The lowest D level of three bosons on a centre of charge 4: Temple's bound with correlated Gaussians

Three identical spinless bosons of unit mass and charge −1 move around a fixed charge Z = 4. In the continuum and in atomic units, H = Σᵢ(pᵢ²/2 − 4/rᵢ) + Σᵢ<ⱼ 1/rᵢⱼ. The sector D has L = 2 and even parity, with multiplets at E₁ ≤ E₂ ≤ …. Enclose E₁.

Bounds and ranges are rounded outwards (lower ends down, upper ends up), with c and η rounded up, and ρ − U down. The tables' gaps and shares come from the printed numbers.

Without repulsion D begins with 1s²3d at −16.8889; 1s²4d at −16.5. With hydrogenic orbitals of charge ζ, the repulsion in 1s²3d D is, in Slater integrals, F⁰(1s,1s) + 2F⁰(1s,3d) + 2G²(1s,3d)/5 = (5/8 + 1819/8192 + 81/163840)ζ ≤ 0.8476ζ. So E₁ ≤ (19/18)(ζ² − 8ζ) + 0.8476ζ, or −13.668 at ζ = 3.60. Temple's inequality needs a proved ρ ≤ E₂ above the trial energy U, and −16.5 falls 2.8 short of this one. Bazley's inequality 1/r₁₂ ≥ P(P r₁₂ P)⁻¹P gives solvable Hamiltonians below H, where P projects on pairs from a set of hydrogenic and compact Slater-type orbitals. All omitted orbitals of each l are lowered to the first of them (marked ≥) and feel no repulsion, so the lowest state that uses one is infinitely degenerate, and caps every bound.
orbitals | states | cap (core + omitted orbitals) | E₁ ≥ | E₂ ≥
no repulsion | – | – | −16.8889 | −16.5
1s, 3d–4d | 13 | S + ≥5d at −14.4915 | −14.4915 | −14.4915
1s, 3d–6d + 5 compact | 234 | S + ≥7d at −13.9032 | −13.9653 | −13.9032
1s, 3d–6d + 9 compact | 542 | S + ≥7d at −13.8664 | −13.9285 | −13.8664
1s, 3d–7d + 9 compact | 719 | S + ≥8d at −13.8281 | −13.9285 | −13.8294
1s, 3d–7d + 14 compact | 1454 | S + ≥8d at −13.8143 | −13.9145 | −13.8156
1s, 3d–7d, 4f + 25 compact | 5875 | S + ≥8d at −13.8035 | −13.9022 | −13.8044
We take ρ = −13.8044.

Let ψ be a normalized sum of Gaussians exp(−Σ aᵢⱼ rᵢ·rⱼ) times (uₓ + iu_y)(vₓ + iv_y), with u and v linear in the rᵢ, projected on D. Put U = ⟨H⟩, R = (H − U)ψ and σ = ‖R‖. No spectrum lies between E₁ and ρ, so ⟨(H − E₁)(H − ρ)⟩ ≥ 0, which is Temple's E₁ ≥ U − σ²/(ρ − U). Gaussians lack cusps, so it can pay to discount R at high momenta. Inserting a weight 1/(H + c) > 0 replaces σ² by (ρ + c)⟨R,(H + c)⁻¹R⟩. Split H into kinetic and potential energy, T + V. In this sector H ≥ −13.9022, so a dilation gives 0.92T + V ≥ −13.9022/0.92. Hence H + c ≥ 0.08(T + 4) for c = 15.44 ≥ 0.08 × 4 + 13.9022/0.92. As (ρ + c)/0.08 ≤ 20.5, the weighted bound is E₁ ≥ U − 20.5η/(ρ − U), for any η ≥ ⟨R,(T + 4)⁻¹R⟩. In ball arithmetic, with gaps relative to a binding energy of about 0.222:
Gaussians | U | ρ − U | σ² | Temple | η | weighted | its gap | seconds
1 | −12.46 | not positive | 135 | no bound | 1.36 | no bound | – | 0.07
5 | −13.8295 | 0.0251 | 60.5 | −2425 | 0.0378 | −44.8 | 14000% | 0.7
20 | −13.8740 | 0.0696 | 18.7 | −283 | 0.00316 | −14.805 | 419% | 2.4
60 | −13.87779 | 0.0733 | 6.07 | −96.7 | 1.61×10⁻⁴ | −13.9229 | 20% | 5.7
150 | −13.8779434 | 0.0735 | 1.36 | −32.4 | 5.51×10⁻⁶ | −13.87949 | 0.70% | 22
350 | −13.8779475 | 0.0735 | 0.271 | −17.57 | 1.38×10⁻⁶ | −13.878333 | 0.17% | 70

To get η, use 1/(T + 4) ≤ 2.61 Σ t·exp(−tT) over t = 0.1, 0.01, …. For three of the bases, here is ⟨R,exp(−tT)R⟩ with its rounded share of the sum. At all smaller t it's replaced by σ².
t | five Gaussians | 60 Gaussians | 350 Gaussians
0.1 | 0.0234 (16%) | 9.94×10⁻⁵ (16%) | 6.97×10⁻⁷ (13%)
0.01 | 0.470 (33%) | 0.00158 (26%) | 1.84×10⁻⁵ (35%)
0.001 | 4.17 (29%) | 0.0157 (26%) | 1.54×10⁻⁴ (29%)
10⁻⁴ | 25.7 (18%) | 0.109 (18%) | 6.42×10⁻⁴ (12%)
10⁻⁵ | – | 0.613 (10%) | 0.00197 (3.7%)
10⁻⁶ | – | 2.37 (3.9%) | 0.00590 (1.1%)
the rest | 60.5 (4.7%) | 6.07 (1.1%) | 0.271 (5.7%)

The last bound loses 20.5 × 1.38×10⁻⁶/0.0735 = 3.85×10⁻⁴, where Temple's loses 0.271/0.0735 = 3.69. Down the ladder the residual's effective kinetic energy σ²/η runs 99, 1600, 5900, 38000, 250000, 200000, against ⟨T⟩ ≈ 13.9. The earlier U lie 1.0, 1.3, 1.2, 0.98 and 0.74 times their η above the last U, whereas the bound has to allow for an error of 279η. The weighted bound first beats the comparison's −13.9022 at 150 Gaussians. With ρ = −16.5, −14.4915 or −13.9032 there would be no bound. Choosing the share of T and c afresh, the last gap would be 1.1% with ρ = −13.8664, 0.26% with ρ = −13.8294, 0.20% with ρ = −13.8156 and 0.13% if ρ reached −13.7806, a separate upper bound on E₂.

Thus −13.878333 ≤ E₁ ≤ −13.8779475, with the lower bound from the weighted column at 350 Gaussians. The D continuum starts at the lowest S level of two bosons, which a separate calculation puts in [−13.65557, −13.65556]. So E₁ is bound by 0.22237 to 0.22278. By Eckart, at most (U − E₁)/(ρ − E₁) ≤ 3.86×10⁻⁴/0.0739 ≤ 0.0053 of ψ's weight is in other levels. Uncertified, ψ has ⟨rᵢ⟩ = 2.024, ⟨rᵢⱼ⟩ = 3.715, ⟨1/rᵢ⟩ = 2.5326 and ⟨1/rᵢⱼ⟩ = 0.8785, so ⟨V⟩ = −12 × 2.5326 + 3 × 0.8785 ≈ −27.76.

The same method at other charges:
Z | ρ without repulsion | ρ with Bazley's | Gaussians | U | η | weighted
6 | −37.125 | −32.951 | 350 | −33.2953837 | 2.38×10⁻⁶ | −33.295696
10 | −103.125 | −96.01 | 350 | −97.4621832 | 6.25×10⁻⁶ | −97.462895
18 | −334.125 | −321.11 | 350 | −327.127398 | 1.31×10⁻⁵ | −327.12842